A particle in a polyiamond of 16 triangles

·· ·· ·· ▼A ▲B ▼C ▲D ··
·· ▲E ▼F ▲G ▼H ▲I ▼J ▲K
▲L ▼M ▲N ▼O ·· ▼P ·· ··

These equilateral triangles of side 1 are joined along their common edges. Bound the lowest eigenvalue λ₁ of the continuum −∇² with hard walls. How fast do the bounds converge?

Bounds are rounded outwards (lower ones down, upper ones up), and the tabulated levels μ are rounded down. Gaps and errors come from the printed numbers.

The area is 4√3, so Faber–Krahn gives λ₁ ≥ 2.622. Along the three lattice directions, chord lengths ℓ are at most (4, 3, 3) in H; (4, 3, 2) in G and I; (3, 3, 2) in B. Each chord costs at least π²/ℓ², |∇ψ|² is 2/3 of the three squared derivatives' sum, and no triangle, listed or not, has a smaller Σ1/ℓ² than the first, so λ₁ ≥ (2π²/3)(1/16 + 1/9 + 1/9) ≥ 1.873.

Crouzeix–Raviart functions are linear on each triangle and match only at edge midpoints. Their lowest level μ obeys μu = 16u − 4s, where s sums u over the other edges of an edge's two triangles. By Collatz–Wielandt, the largest s/u for any positive u on the 17 inner edges bounds μ from below:

edge | u | s | s/u ≤
AB | 43 | 50 + 86 = 136 | 3.163
BC | 50 | 43 + 86 + 30 = 159 | 3.180
BH | 86 | 43 + 50 + 87 + 93 = 273 | 3.175
CD | 30 | 50 + 44 = 94 | 3.134
DJ | 44 | 30 + 71 + 37 = 138 | 3.137
EF | 20 | 14 + 49 = 63 | 3.150
EM | 14 | 20 + 9 + 14 = 43 | 3.072
FG | 49 | 20 + 87 + 49 = 156 | 3.184
GH | 87 | 86 + 49 + 49 + 93 = 277 | 3.184
GO | 49 | 49 + 87 + 20 = 156 | 3.184
HI | 93 | 86 + 87 + 71 + 52 = 296 | 3.183
IJ | 71 | 44 + 93 + 52 + 37 = 226 | 3.184
IP | 52 | 93 + 71 = 164 | 3.154
JK | 37 | 44 + 71 = 115 | 3.109
LM | 9 | 14 + 14 = 28 | 3.112
MN | 14 | 14 + 9 + 20 = 43 | 3.072
NO | 20 | 49 + 14 = 63 | 3.150

So μ ≥ 16 − 4×277/87 = 284/87, from GH. Liu's bound 1/λ₁ ≤ 1/μ + (0.1893h)² allows for what such functions miss on triangles of side h. With h = 1 it gives λ₁ ≥ 2.922. From above, take a continuous piecewise linear ψ with these values on the lattice with h = 1/2, where dots lie on the wall:

             ·   ·   ·   ·   ·
               ·   7  13  11   ·
         ·   ·   ·  16  20  12   ·
       ·   5   8  12  17  15   7   ·
     ·   5   9   8   ·   8   ·   ·   ·
   ·   2   5   5   ·   ·   ·
 ·   ·   ·   ·   ·       ·

With Σψ² = 2223 and Σψψ′ = 4669 over neighbouring pairs, λ₁ ≤ 32(6669 − 4669)/(6669 + 4669) ≤ 5.645. On finer meshes, the same two methods give:

h | edges | μ | lower | upper | gap/upper | time
1/2 | 82 | 4.149 | 4.000 | 5.635 | 29% | 6 ms
1/4 | 356 | 4.49389 | 4.4491 | 5.0247 | 11% | 10 ms
1/8 | 1480 | 4.6308 | 4.6188 | 4.8353 | 4.5% | 20 ms
1/16 | 6032 | 4.685995 | 4.68292 | 4.76827 | 1.8% | 0.2 s (also bounding λ₂ to λ₅)

Given λ₂ ≥ 6.35 from the last mesh, Lehmann–Goerisch with 1473 quartic functions narrows this to 4.72469 ≤ λ₁ ≤ 4.72544.

Against λ₁ ≈ 4.72507, halving h divides the lower bound's error by 2.63, 2.60 and 2.52 in turn, and the upper bound's by 3.04, 2.72 and 2.55. The widest corners are 300°, where ψ grows as r^(3/5), so the factor should tend to 2^(6/5) = 2.30 rather than 4.